Delsarte–Yudin and Cohn–Woo three-point bounds for 20 axes on ℝP¹¹ with the Coulomb repulsion 1/r

N = 20 undirected axes in ℝ¹² act as classical particles. Two at an angle θ have the distance r = sin θ. The energy E sums 1/r over all 190 pairs, and E₀ is its minimum.

Bounds are rounded outwards (lower ones down, upper ones up). The percentages that pairs and triples leave or close come from the printed bounds.

With t = cos²θ, a pair has f(t) = 1/(1 − t)^(1/2). The zonal polynomials of ℝP¹¹ are P₁ = (12t − 1)/11, P₂ = (224t² − 84t + 3)/143, P₃ = (384t³ − 288t² + 48t − 1)/143, P₄ = (12672t⁴ − 14784t³ + 5040t² − 504t + 7)/2431, … By the addition theorem, each structure factor S_k = 1 + (1/10) Σ_pairs P_k(t) is a sum of squares. For h = Σ c_k P_k,
E = 200 c₀ − 10 h(1) + Σ_pairs (f − h) + 10 Σ_(k≥1) c_k S_k,
so E₀ ≥ 200 c₀ − 10 h(1) if h ≤ f and c₁, c₂, … ≥ 0.

Where should h touch f? The uniform moments are ⟨t^j⟩ = 1/12, 1/56, … If S₁ to S_m vanished, a particle's 19 partners would have Σ t^j = 20⟨t^j⟩ − 1 = 2/3, −9/14, … up to j = m. Rule m, the Gauss or Radau quadrature for these sums, puts w partners at each root t of a polynomial. As f's derivatives are nonnegative, its Hermite interpolant there is an h ≤ f. Each has c_k ≥ 0, and proves E₀ ≥ 10 Σ w f. The last column is the rule's own 1 + Σ w P_(m+1)(t), which no real configuration can make negative. All entries are calculated from the unrounded t and w.
m | polynomial | t (w) | f(t) | lower bound | S_(m+1)
1 | 57t − 2 | 0.035 (19) | 1.018 | 193.4236 | 1.0
At m = 2, the rule has a root outside (0, 1). Rule 1 has S₃ = 1.0, S₄ = 0.96, S₅ = 1.0, S₆ = 0.99, S₇ = 1.0, and nothing negative up to k = 12, so by duality those degrees add nothing.

The tangent at t = 0.04 is, to 6 decimals,
h = 1.020621 + 0.531573(t − 0.04)
= 0.999358 + 0.531573t
= 1.043656 + 0.487276 P₁.
Here f − h = (t − 0.04)² f⁽²⁾(ξ)/2 ≥ 0, h(1) = 1.53093 and E₀ ≥ 193.421.

Rule 1 needs equiangular axes with Σ_z (x·z)(z·y) = (5/3) x·y. Among the 18 triangles on a pair, positive minus negative products of cosines would number (−1/3)/√t = −1.7795, so 8.11 would be positive, which isn't an integer. About one particle, each of its partners would see others at azimuthal cosines 0.158 (×8.11), −0.23 (×9.89), so (from the unrounded values) their structure factors on S¹⁰ would start 0, 0, 1.18, 1.03, 0.97, 1.06.

For three distinct particles x, y, z let u = x·y, v = x·z, p = y·z − uv and q = (1 − u²)(1 − v²). The zonal polynomials of the azimuths about x become Q₀ = 1, Q₁ = p, Q₂ = (11p² − q)/10, Q₃ = (13p³ − 3pq)/10, Q₄ = (65p⁴ − 26p²q + q²)/40, Q₅ = (17p⁵ − 10p³q + pq²)/8, … Averaged over triples, for i, j of the parity of k, M_k[i, j] = 18⟨u^i v^j Q_k⟩ + ⟨u^(i+j) (1 − u²)^k⟩ is positive semidefinite, by the same addition theorem, and the Gram determinant requires q ≥ p². A semidefinite program adds this up to total degree D, and interval arithmetic verifies its bound (D = 20 lost precision and is left out).
D | moments | nearest shells t (w) with w > 0.06, uncertified | lower bound | seconds
8 | 14 | 0.04 (19) | no gain | 0.09
12 | 33 | 0.04 (19) | no gain | 0.5
16 | 63 | 0.04 (19) | no gain | 0.8

The best of 1000 numerical descents has, numerically, 4 kinds of site (12 + 4 + 3 + 1), with t from 0.014 to 0.067. Its verified energy gives 193.4236 ≤ E₀ ≤ 193.4366. Random positions average 199.725, so the correlation energy (the amount that the upper bound saves) is 6.288. Pairs alone leave 0.21% of the correlation energy. Triples close 0% of that at D = 8, 0% at D = 12 and 0% at D = 16, leaving 0.21%.